Temple and Schur bounds for Fe₄ as a sulfide-bridged cubane

All 4 sites are Fe²⁺ (s = 2). H = Σ J Sᵢ·Sⱼ over 6 bonds (model values, cm⁻¹):
J = 130 on 1–2
J = 100 on 3–4
J = 55 on 2–4
J = 50 on 1–3, 1–4, 2–3
Bound E(S), the lowest energy of total spin S, and find the ground state's spin.

Bounds are rounded outwards (lower ones down, upper ones up), and the terms of Schur's sum are rounded up. Errors and differences come from the printed numbers.

With S(…) summing spins, H is H₀ = 130 S₁·S₂ + 100 S₃·S₄ + 50 S(1,2)·S(3,4) plus V = 5 S₂·S₄. If S(1,2) and S(3,4) have spins a and b, H₀ has Kambe's levels ε = 40 a(a+1) + 25 b(b+1) + 25 S(S+1) − 1380. Also 5 S₂·S₄ ≥ −5×2×(2 + 1) = −30.

By Weyl, a sector's nth level is at least its nth ε − 30; ρ is this bound for n = 2. Its first Kambe state has ⟨H⟩ = η ≥ E, where each bond of V adds J × projection factors × the dot product of the groups it joins. V's squared elements w to other states follow from 6j symbols, and only nonzero ones are listed. Temple gives E ≥ η − Σw/(ρ − η) if η < ρ. The Schur complement gives E ≥ L if L < ρ and Σ w/(ε − 30 − L) ≤ η − L.

S = 0, 5 multiplets: (a, b) = (0, 0) at ε = −1380, (1, 1) at −1250, (2, 2) at −990, (3, 3) at −600, …
  η = −1380 + 0 = −1380, and ρ = −1280.
  To (1, 1) at −1250: w = 5²×12 = 300
  Temple: E ≥ −1380 − 300/100 ≥ −1383.00.
  Schur: L = −1382.92 works, as 300/102.92 ≤ 2.9149 ≤ 2.92.

S = 1, 12 multiplets: (a, b) = (0, 1) at ε = −1280, (1, 0) at −1250, (1, 1) at −1200, (1, 2) at −1100, …
  η = −1280 + 0 = −1280, and ρ = −1280.
  To (1, 0) at −1250: w = 5²×4 = 100
  To (1, 1) at −1200: w = 5²×1 = 25
  To (1, 2) at −1100: w = 5²×7 = 175
  Temple fails, as η ≥ ρ.
  Schur: L = −1290.78 works, as 100/10.78 + 25/60.78 + 175/160.78 ≤ 9.277 + 0.412 + 1.089 = 10.778 ≤ 10.78.

Diagonalization certifies −1382.31944 ≤ E(0) ≤ −1382.31943. Errors from that upper end, relative to η − E ≈ −1380 + 1382.31943 = 2.31943, with Schur and Ritz keeping the lowest Kambe states exactly:
  Weyl: ≥ −1410 (1193%)
  Temple: ≥ −1383.00 (29%)
  1 state: ≥ −1382.92 (26%), ≤ −1380 (100%)
  2 states: ≥ −1382.31996 (0.023%), ≤ −1382.3110 (0.36%)
  3 states: ≥ −1382.31944 (<0.01%), ≤ −1382.31943 (<0.01%)
Second-order perturbation theory, −1380 − 300/130 ≈ −1382.308, is too high by 0.49% of η − E.

For other spins Weyl gives E(2) ≥ −1130 from (1, 1), E(3) ≥ −880 from (1, 2), E(4) ≥ −530 from (1, 3), and no less for the rest. So S = 0 is lowest, by between −1290.78 + 1382.31943 = 91.53943 and −1280 + 1382.31944 = 102.31944 cm⁻¹.